Proving Temple's hypothesis for ¹A₁′, ³E′ and ¹E′ in He₃H⁵⁺ (centred triangle, R = 0.8 bohr)

Two electrons move in the continuum around fixed nuclei: He(1), He(2) and He(3) form an equilateral triangle, at a distance R from H at its centre, where R = 0.8. In atomic units Ĥ = h₁ + h₂ + 1/r₁₂, with h = −∇²/2 − 1/r_H − 2/r_He(1) − 2/r_He(2) − 2/r_He(3). Energies omit the nuclear repulsion, 3·2/0.8 + 3·4/1.386 ≈ 16.16. The point group is D3h, with H at (0, 0, 0), He(1) at (0.80, 0, 0), He(2) at (−0.40, 0.69, 0) and He(3) at (−0.40, −0.69, 0). In each of the sectors ¹A₁′ (totally symmetric), ³E′ (transforming like x) and ¹E′, the levels are E₀ ≤ E₁ ≤ …, with each multiplet counted once. How much repulsion must a bound on E₁ keep for Temple's inequality to bound E₀?

Bounds are rounded outwards (lower ones and ρ down, upper ones up). Gaps and widths come from the printed numbers, and the gaps are rounded up.

For a normalized ψ of K symmetrized correlated Gaussians, λ = ⟨Ĥ⟩ is an upper bound and r = (Ĥ − λ)ψ is the residual. If λ < ρ ≤ E₁, then (Ĥ − E₀)(Ĥ − ρ) ≥ 0, which gives Temple's E₀ ≥ λ − ‖r‖²/(ρ − λ). Even with half its kinetic energy, h is certified to stay above −9.2. So with T the electrons' kinetic energy and any s > 0, Ĥ + c ≥ (T + s)/2 for c = 18.4 + s/2. Dividing the product by Ĥ + c discounts the residual's short wavelengths, and gives the weighted bound E₀ ≥ λ − μ(ρ + c)/(ρ − λ) for a certified μ ≥ 2⟨r|(T + s)⁻¹|r⟩. Both norms are rounded up far enough to cover the rounding of λ.

The states of h below −1.3 are counted by the eigenvalues above 1 of its Birman–Schwinger kernel. Expanding that in 2024 Sturmians, with a bound on the rest, shows that eigenvalue number 29 is at most 0.963, so there are only 28: 6×a₁′ + 6×e′ + 3×a₂″ + 3×e″ + a₂′. Gaussian orbitals |i⟩ approximate those, and a₂″ + 2×a₁′ + 2×e′ + e″ more, marked °, allow for correlation. Bounds on their residuals prove h ≥ Σ eᵢ|i⟩⟨i| − 1.3(1 − P), where P projects on all 37. These are the main ones used below, with their radius about the centre of charge, their mean inverse distance from each kind of centre (which shows where they sit) and their e:

orbital | √⟨r²⟩ | ⟨1/r_H⟩ | ⟨1/r_He(1)⟩ | e
1a₁′ | 0.786 | 1.82 | 1.28 | −7.226
1e′ | 1.05 | 1.15 | 1.29 | −5.303
2a₁′ | 1.63 | 1.11 | 0.77 | −3.261
2e′ | 1.6 | 0.76 | 0.78 | −2.879
3a₁′ | 1.8 | 0.71 | 0.70 | −2.541
3e′ | 2.3 | 0.58 | 0.57 | −2.313
4a₁′ | 2.9 | 0.60 | 0.49 | −1.812
4e′ | 3.2 | 0.43 | 0.43 | −1.577
6e′ | 4.0 | 0.35 | 0.34 | −1.339
7a₁′° | 2.1 | 1.80 | 0.90 | −0.837
7e′° | 2.1 | 0.93 | 1.00 | −0.558
8e′° | 2.2 | 1.08 | 0.93 | −0.237

Without repulsion a configuration has its bare energy, the sum of its e. A state with an electron outside P is only known to lie above −7.226 − 1.3 = −8.526, a ceiling on every bound from these orbitals. Bazley's projection restores part of the repulsion: by Cauchy–Schwarz, 1/r₁₂ is at least the operator that is (Q r₁₂ Q)⁻¹ on a set Q of configurations and 0 elsewhere, so that replacement lowers every level. A bound is set either by an eigenvalue of the matrix inside Q or by something left outside. Q starts from the lowest two configurations. Each later step adds the lowest one outside if that holds the bound down, and otherwise the one that gains most at that step. The first few give a certificate: with their bare energies D on a diagonal and a rounded matrix M ≥ Q r₁₂ Q, completing squares in D + M⁻¹ − x leaves as many negative ones as there are eigenvalues below x. That is done with the exact M⁻¹ and shown rounded, without terms under 0.0005, and rounding M and x can leave it a little below the table's row for the same configurations. The conclusions use each table's last row, and not these short certificates. Each table also shows how far below λ the two bounds on E₀ fall with that ρ, rounded up.

¹A₁′ has 8·9/2 (a₁′⊗a₁′) + 8·9/2 (e′⊗e′) + 4·5/2 (a₂″⊗a₂″) + 4·5/2 (e″⊗e″) + 1·2/2 (a₂′⊗a₂′) = 93 configurations. With K = 128 (54 s), λ = −13.2634949, ‖r‖² = 0.151, s = 5, c = 20.9 and μ = 6.15×10⁻⁶.

added to Q | its bare energy | ρ set by | ρ | ρ − λ | Temple gap | weighted gap
nothing |  | (1e′)² | −10.606 | 2.6574949 | 0.0569 | 0.0000239
(1a₁′)² | −7.226 − 7.226 = −14.452 | (1e′)² | −10.606 | 2.6574949 | 0.0569 | 0.0000239
(1e′)² | −5.303 − 5.303 = −10.606 | 1a₁′ 2a₁′ | −10.487 | 2.7764949 | 0.0544 | 0.0000231
1a₁′ 2a₁′ | −7.226 − 3.261 = −10.487 | Q's matrix | −9.873 | 3.3904949 | 0.0446 | 0.0000201
1e′ 3e′ | −5.303 − 2.313 = −7.616 | Q's matrix | −9.850 | 3.4134949 | 0.0443 | 0.0000200
1a₁′ 4a₁′ | −7.226 − 1.812 = −9.038 | Q's matrix | −9.838 | 3.4254949 | 0.0441 | 0.0000199
1a₁′ 7a₁′° | −7.226 − 0.837 = −8.063 | Q's matrix | −9.823 | 3.4404949 | 0.0439 | 0.0000199
all 93 |  | Q's matrix | −9.738 | 3.5254949 | 0.0429 | 0.0000195

Dropping the repulsion already gives ρ > λ. For the first three, with x = −9.874:

rows of M | rows of M⁻¹, to four decimals | diagonal of D + M⁻¹ − x
1.019  −0.273  −0.281 | 1.0805  0.2117  0.1538 | −3.4975
−0.273  1.210  0.252 | 0.2117  0.8955  −0.1021 | 0.1635
−0.281  0.252  1.627 | 0.1538  −0.1021  0.6570 | 0.0440

The quadratic form is about −3.497(v₁ − 0.061v₂ − 0.044v₃)² + 0.176(v₂ − 0.526v₃)² + 0.0019v₃². Outside Q nothing is below 1a₁′ 3a₁′ at −9.767, so E₁ ≥ −9.874, against the table's −9.873.

³E′ has 8·8 (a₁′⊗e′) + 8·7/2 (e′⊗e′) + 8·1 (e′⊗a₂′) + 4·4 (a₂″⊗e″) + 4·3/2 (e″⊗e″) = 122 configurations. With K = 128 (56 s), λ = −11.733676, ‖r‖² = 0.216, s = 5, c = 20.9 and μ = 2.22×10⁻⁵.

added to Q | its bare energy | ρ set by | ρ | ρ − λ | Temple gap | weighted gap
nothing |  | 1a₁′ 2e′ | −10.105 | 1.628676 | 0.133 | 0.000148
1a₁′ 1e′ | −7.226 − 5.303 = −12.529 | 1a₁′ 2e′ | −10.105 | 1.628676 | 0.133 | 0.000148
1a₁′ 2e′ | −7.226 − 2.879 = −10.105 | 1a₁′ 3e′ | −9.539 | 2.194676 | 0.0985 | 0.000115
1a₁′ 3e′ | −7.226 − 2.313 = −9.539 | Q's matrix | −9.506 | 2.227676 | 0.0970 | 0.000114
1a₁′ 4e′ | −7.226 − 1.577 = −8.803 | Q's matrix | −9.493 | 2.240676 | 0.0964 | 0.000114
1a₁′ 7e′° | −7.226 − 0.558 = −7.784 | Q's matrix | −9.480 | 2.253676 | 0.0959 | 0.000113
2a₁′ 2e′ | −3.261 − 2.879 = −6.140 | Q's matrix | −9.476 | 2.257676 | 0.0957 | 0.000113
all 122 |  | Q's matrix | −9.456 | 2.277676 | 0.0949 | 0.000112

Dropping the repulsion already gives ρ > λ. For the first three, with x = −9.507:

rows of M | rows of M⁻¹, to four decimals | diagonal of D + M⁻¹ − x
1.401  −0.045  −0.195 | 0.7228  0.0160  0.0610 | −2.2992
−0.045  1.670  0.096 | 0.0160  0.6006  −0.0239 | 0.0026
−0.195  0.096  2.286 | 0.0610  −0.0239  0.4436 | 0.4116

The quadratic form is about −2.299(v₁ − 0.007v₂ − 0.027v₃)² + 0.413(v₃ − 0.057v₂)² + 0.0014v₂². Outside Q nothing is below 1a₁′ 4e′ at −8.803, so E₁ ≥ −9.507, against the table's −9.506.

¹E′ has 8·8 (a₁′⊗e′) + 8·9/2 (e′⊗e′) + 8·1 (e′⊗a₂′) + 4·4 (a₂″⊗e″) + 4·5/2 (e″⊗e″) = 134 configurations. With K = 128 (59 s), λ = −11.338381, ‖r‖² = 0.302, s = 5, c = 20.9 and μ = 4.48×10⁻⁵.

added to Q | its bare energy | ρ set by | ρ | ρ − λ | Temple gap | weighted gap
nothing |  | (1e′)² | −10.606 | 0.732381 | 0.413 | 0.000630
1a₁′ 1e′ | −7.226 − 5.303 = −12.529 | (1e′)² | −10.606 | 0.732381 | 0.413 | 0.000630
(1e′)² | −5.303 − 5.303 = −10.606 | 1a₁′ 2e′ | −10.105 | 1.233381 | 0.245 | 0.000393
1a₁′ 2e′ | −7.226 − 2.879 = −10.105 | Q's matrix | −9.842 | 1.496381 | 0.202 | 0.000332
1e′ 3e′ | −5.303 − 2.313 = −7.616 | Q's matrix | −9.827 | 1.511381 | 0.200 | 0.000329
1e′ 8e′° | −5.303 − 0.237 = −5.540 | Q's matrix | −9.819 | 1.519381 | 0.199 | 0.000327
1e′ 6e′ | −5.303 − 1.339 = −6.642 | Q's matrix | −9.810 | 1.528381 | 0.198 | 0.000326
all 134 |  | Q's matrix | −9.762 | 1.576381 | 0.192 | 0.000317

Dropping the repulsion already gives ρ > λ. For the first three, with x = −9.843:

rows of M | rows of M⁻¹, to four decimals | diagonal of D + M⁻¹ − x
1.016  −0.222  −0.008 | 1.0222  0.1725  0.0304 | −1.6638
−0.222  1.358  −0.241 | 0.1725  0.7852  0.1164 | 0.0222
−0.008  −0.241  1.638 | 0.0304  0.1164  0.6278 | 0.3658

The quadratic form is about −1.664(v₁ − 0.104v₂ − 0.018v₃)² + 0.366(v₃ + 0.326v₂)² + 0.0011v₂². Outside Q nothing is below 1a₁′ 3e′ at −9.539, so E₁ ≥ −9.843, against the table's −9.842.

Below, E₀ is enclosed by λ and the smallest gap. Separate Ritz calculations bound E₁ from above. The width of E₀'s enclosure is given relative to the ionization energy (the ion's ground energy, from a separate trial function, less this level's upper bound: −7.225 + 13.263 = 6.038 for ¹A₁′, −7.225 + 11.733 = 4.508 for ³E′, −7.225 + 11.338 = 4.113 for ¹E′).

sector | leading configurations of E₀ → E₁ (uncertified) | E₀ | width | E₁ | E₁ − E₀
¹A₁′ | (1a₁′)² (98%) → 1a₁′ 2a₁′ (86%) | [−13.2635144, −13.2634949] | 0.00032% | [−9.738, −9.685] | [3.525, 3.579]
³E′ | 1a₁′ 1e′ (over 99%) → 1a₁′ 2e′ (97%) | [−11.733788, −11.733676] | 0.0025% | [−9.456, −9.430] | [2.277, 2.304]
¹E′ | 1a₁′ 1e′ (96%) → (1e′)² (76%) | [−11.338698, −11.338381] | 0.0077% | [−9.762, −9.724] | [1.576, 1.615]

The second Ritz value of ψ's Gaussians, −9.637 in ¹A₁′, −9.258 in ³E′ and −9.671 in ¹E′, is above E₁ and would be a false ρ. The lowest triplet is ³E′, as the same methods give ³A₂″ ≥ −10.302, ³A₂′ ≥ −9.883, ³A₁′ ≥ −9.839 and at least −9.114 in every other sector.